Particular solutions in a convex hexagon

The vertices are A(0, 0), B(8, 1), C(9, 2), D(9, 5), E(1, 4) and F(0, 1), anticlockwise. Enclose the lowest eigenvalues of the continuum −∇² with hard walls.

Bounds are rounded outwards (lower ones down, upper ones up), and the relative error ε is rounded up.

In polar coordinates about a corner, with θ = 0 on the next side and continuous across the polygon, write [ν] = J_ν(0.896r) sin νθ. If ν is a multiple of 180°/angle, this vanishes on both adjacent sides. The sum u of the terms below solves −∇²u = 0.896²u exactly, and is fitted to be small on the walls. Every fit starts from an accurate finite-element estimate of the level.

corner | angle | terms | r, θ at (4.5, 2.5) | value there
A | 82.87° | 0.37[2.172] | 5.148, 21.9° | 0.0670
B | 142.13° | 0.39[1.266] − 0.28[2.533] + 0.69[3.799] | 3.808, 111.8° | 0.3349
C | 135° | 0.64[4/3] − 0.19[8/3] + 0.81[4] | 4.528, 83.7° | 0.0072
D | 82.87° | 0.58[2.172] | 5.148, 21.9° | 0.1050
E | 115.56° | 1.15[1.558] − 0.38[3.115] | 3.808, 85.2° | 0.4705
F | 161.57° | −0.14[1.114] + 0.05[2.228] + 1.03[3.342] | 4.743, 108.4° | 0.0140

side | u at its midpoint, corner by corner | proved bound on its size along the side
AB | 0.2847 − 0.1108 + 0.1983 − 0.3713 = 0.0009 | 0.019
BC | −0.0092 + 0.0835 − 0.2021 + 0.1462 = 0.0184 | 0.019
CD | 3×10⁻⁵ + 0.0884 − 0.0935 + 0.0094 ≈ 0.0043 | 0.011
DE | −0.0707 − 0.0510 − 0.2235 + 0.3299 = −0.0153 | 0.016
EF | 0.0564 + 0.0112 − 0.0190 − 0.0366 = 0.0120 | 0.015
FA | −0.0074 − 0.0377 + 0.0364 + 0.0169 = 0.0082 | 0.012

On the disc of radius 1.9 about (4.5, 2.5), the angular mean of u is 0.999 J₀(0.896r), whose square integrates to 0.999²π×1.9²(J₀² + J₁²), with J₀ = 0.397 and J₁ = 0.578 at the rim. So ‖u‖ ≥ 2.35. Then ε = (wall maximum)√area/‖u‖ ≤ 0.019√33/2.35 ≤ 0.047, and Moler–Payne puts a level between 0.896²/(1 ± ε), in [0.766, 0.843]. It is λ₁, since finite elements prove λ₂ ≥ 1.20. Longer sums, with the wavenumber refitted, give:

terms | relative error ε | lower | upper | time
16 | 0.042 | 0.770 | 0.839 | 0.2 s
24 | 0.0064 | 0.799 | 0.810 | 0.4 s
32 | 0.00032 | 0.80395 | 0.80448 | 0.5 s
40 | 4.2×10⁻⁵ | 0.804179 | 0.804248 | 0.5 s
48 | 1.1×10⁻⁵ | 0.804204 | 0.804223 | 0.7 s

With one corner left out and all 32 terms placed at the others, ε is 0.022 without B (ν = 1.266), 0.018 without E (ν = 1.558), 0.012 without C (ν = 4/3), 0.0045 without F (ν = 1.114), 0.0011 without D (ν = 2.172) and 0.00022 without A (ν = 2.172).

Higher levels are enclosed in the same way, and numbered by finite-element bounds on their neighbours.

level | the one before ≤ | the next ≥ | ε, 48 terms | enclosure
2 | 0.805 | 1.85 | 3.3×10⁻⁵ | 1.210691 to 1.210772
3 | 1.22 | 2.68 | 7.2×10⁻⁵ | 1.87498 to 1.87526
4 | 1.88 | 2.81 | 0.00020 | 2.7306 to 2.7318